A Delsarte–Yudin test of the harmonic frame {0, 1, 2, 5, 8, 10} modulo 16 as a ground state of 1/r² on ℂP⁵

N = 16 pure states of a system with 6 levels act as classical particles. Unit vectors x and y have the distance r = √(1 − |⟨x,y⟩|²). The energy E sums 1/r² over all 120 pairs, and E₀ is its minimum. The candidate is the states with amplitudes ω^(ja)/√6, where ω = exp(2πi/16), a runs over 0, 1, 2, 5, 8, 10, and j = 0, …, 15.

Bounds are rounded outwards (lower ones down, upper ones up) after allowing for numerical error, which can move even a round value. Unlike other decimals, differences from a bound (also as percentages) use its printed value.

Among the a, the differences 1, 2, …, 8 modulo 16 occur 2, 2, 2, 1, 2, 2, 2, 4 times. So |Σ ω^(ja)|² = 2, 8, 2, 4, 2, 8, 2, 4 for j = 1, …, 8, and dividing by 36 gives the squared overlaps.

With t = |⟨x,y⟩|², a pair has f(t) = 1/(1 − t). The zonal polynomials of ℂP⁵ are P₁ = (6t − 1)/5, P₂ = (28t² − 14t + 1)/15, P₃ = (120t³ − 108t² + 24t − 1)/35, P₄ = (495t⁴ − 660t³ + 270t² − 36t + 1)/70, P₅ = (2002t⁵ − 3575t⁴ + 2200t³ − 550t² + 50t − 1)/126, … Decimals are calculated from unrounded values, and then rounded.
t | partners n | f | P₁ | P₂ | P₃ | P₄ | P₅
1/18 | 8 | 18/17 | −2/15 | 5/243 | 1/1701 | −3209/816480 | 0.0033689
1/9 | 3 | 9/8 | −1/15 | −17/1215 | 121/8505 | −181/25515 | 8039/3720087
2/9 | 4 | 9/7 | 1/15 | −59/1215 | 11/1215 | 31/7290 | −4555/1062882
So E/N = ½ Σ n f = 16173/1904. The candidate's structure factors S_k = 1 + Σ n P_k are S₁ = 0, S₂ = 376/405, S₃ = 1024/945, S₄ = 27/28, S₅ = 1.0163, so it's a 1-design. Any configuration's S_k are sums of squares, and for h = Σ c_k P_k,
2E/N = 16c₀ − h(1) + Σ n (f − h) + Σ_(k≥1) c_k S_k.
A bound needs h ≤ f and c₁, c₂, … ≥ 0.

Interpolating f at its own 1/18, 1/18, 1/9, 1/9, 2/9, 2/9 gives Newton coefficients 18/17, 324/289, 729/578, 6561/4624, 59049/32368, 531441/226576, and h = 1.24672 + 1.67819 P₁ + 1.80616 P₂ + 1.39438 P₃ + (150903/226576) P₄ + 0.147621 P₅. It proves E₀/N ≥ 6.504, and misses the candidate by (c₂S₂ + c₃S₃ + c₄S₄ + c₅S₅)/2 ≈ 1.99.

With S₁ = 0 the 15 partners have the mean t = 1/9, so Jensen's inequality suggests a tangent there. At t = 1/9, f = 9/8 and f′ = 81/64, so the tangent is h = 153/128 + (135/128) P₁. The slack f − h = (81/64)(t − 1/9)²/(1 − t) is nonnegative on [0, 1). Hence E₀/N ≥ (16c₀ − h(1))/2 = (16 × 153/128 − 9/4)/2, and
8.4375 ≤ E₀/N ≤ 8.4943.

These bounds differ by 0.0568, which is 6.4% of the 0.881 saved over random positions. Of the slack, 29.2% comes from t = 1/18 and 70.8% from t = 2/9. The candidate is not a ground state: numerical descent reaches a verified E/N ≤ 8.4376, which is below the candidate's E/N by 0.0566, or over 99% of the gap. So 8.4375 ≤ E₀/N ≤ 8.4376.